Rydberg blockade on a 25-site patch of the honeycomb lattice, at detuning Δ = 1

25 atoms sit on a triangular grid of spacing 1 (dots are empty):
 .   .   1   .   .   .   .
   2   3   .   .   .   .
 4   .   5   6   .   7   .
   8   9   .  10  11   .
12   .  13  14   .  15  16
  17  18   .  19  20   .
21   .  22  23   .  24   .
   .  25   .   .   .   .
A radius of 1.9 blockades 77 pairs. No such pair may be doubly excited. In units of half the Rabi frequency, H = −Σ σˣᵢ − Δk on the allowed configurations, where k counts excited atoms and Δ = 1. Bound the lowest energy E₀.

Bounds, including those on Hψ/ψ, ⟨k⟩ and the cliques' levels, are rounded outwards (lower ones down, upper ones up). Widths come from the printed bounds.

Keeping the blockade only inside the cliques {1,2,3,5}, {4,8,9,12}, {6}, {7}, {10,13,14,19}, {11,15,16,20}, {17,21}, {18,22,23,25}, {24} enlarges the space, which can only lower the energy. Each clique is then a superatom whose drive grows as √size, with lowest level −(1 + √(1 + 4×4))/2 > −2.562, −(1 + √(1 + 4×2))/2 = −2 and −(1 + √(1 + 4×1))/2 > −1.619, so E₀ ≥ −5×2.562 − 2 − 3×1.619 = −19.667.

Off-diagonal elements are ≤ 0, so E₀ ≥ min Hψ/ψ for any ψ > 0 (Barta). The N(k) configurations with k excitations leave at most F(k) atoms free to be excited. Take ψ = 0.8ᵏ. Then Hψ/ψ (last column) is lowest for an excited set that leaves the most free:
k | N | such a set | its free atoms | F | −k/0.8 − k − 0.8F ≥
0 | 1 | {} | {1…25} | 25 | −20
1 | 25 | {1} | {4,6…25} | 21 | −19.05
2 | 223 | {7,16} | {1…6,8,9,12,13,14,17,18,19,21…25} | 19 | −19.7
3 | 903 | {7,16,24} | {1…6,8,9,12,13,14,17,18,21,22,23,25} | 17 | −20.35
4 | 1769 | {1,7,16,24} | {4,6,8,9,12,13,14,17,18,21,22,23,25} | 13 | −19.4
5 | 1726 | {1,6,7,16,24} | {4,8,12,13,17,18,21,22,23,25} | 10 | −19.25
6 | 865 | {1,4,6,7,16,24} | {13,17,18,21,22,23,25} | 7 | −19.1
7 | 227 | {1,4,6,7,13,16,24} | {21,23,25} | 3 | −18.15
8 | 27 | {1,4,6,7,13,16,21,23} | {24} | 1 | −18.8
9 | 1 | {1,4,6,7,13,16,21,23,24} | {} | 0 | −20.25
So this ψ gives E₀ ≥ −20.35. From above, ψ = 0.9ᵏ weights the rows by N×0.81ᵏ ≈ 1, 20.3, 146, 480, 761, 602, 244, 51.9, 5.00, 0.150. The unrounded weights give ⟨k⟩ ≥ 4.185, so E₀ ≤ −(1 + 2/0.9)⟨k⟩ ≤ −13.48.

Now let ψ be any function of k. Barta gives E₀ ≥ −19.15 if every ratio r(k) = ψ(k+1)/ψ(k) has F(k)r(k) ≤ 19.15 − k − k/r(k−1). Rounding each down:
  r(0) = 19.15/25 → 0.766
  r(1) = (19.15 − 1 − 1/0.766)/21 → 0.802
  r(2) = (19.15 − 2 − 2/0.802)/19 → 0.771
  r(3) = (19.15 − 3 − 3/0.771)/17 → 0.721
  r(4) = (19.15 − 4 − 4/0.721)/13 → 0.738
  r(5) = (19.15 − 5 − 5/0.738)/10 → 0.737
  r(6) = (19.15 − 6 − 6/0.737)/7 → 0.715
  r(7) = (19.15 − 7 − 7/0.715)/3 → 0.786
  r(8) = (19.15 − 8 − 8/0.786)/1 → 0.971
and finally 19.15 − 9 − 9/0.971 ≈ 0.88 ≥ 0. This is a tridiagonal eigenproblem with squared off-diagonals (k+1)F(k) = 25, 42, 57, 68, 65, 60, 49, 24, 9. Rayleigh's upper bound replaces F(k) by its mean (k+1)N(k+1)/N(k), giving 25, 2²×223/25 ≈ 35.7, 3²×903/223 ≈ 36.4, 4²×1769/903 ≈ 31.3, 5²×1726/1769 ≈ 24.4, 6²×865/1726 ≈ 18.0, 7²×227/865 ≈ 12.9, 8²×27/227 ≈ 7.61, 9²×1/27 ≈ 3.00.

Barta's and Rayleigh's bounds, each optimized separately, with parameters counted after symmetry and widths relative to the 6.0545 that driving provably gains below −9:
  ψ(k), from the two tridiagonal eigenvalues (9 parameters): [−19.1430, −13.6686], 90%
  a factor per excited atom (25 parameters, 0.3 s): [−17.6484, −14.9802], 44%
  × a function of k (33 parameters, 0.3 s): [−16.6552, −14.9958], 27%
  × a factor per free atom (54 parameters, 2 s): [−15.4635, −15.0437], 6.9%
  eigenvector (all 5767 configurations): [−15.0546, −15.0545]

Eigenvectors also give E₀ ≥ −13.7768 at Δ = 0.75 and −16.526 at 1.25. By concavity in Δ, the ground state's ⟨k⟩ lies between 4(15.0545 − 13.7768) = 5.1108 and 4(16.526 − 15.0545) = 5.886.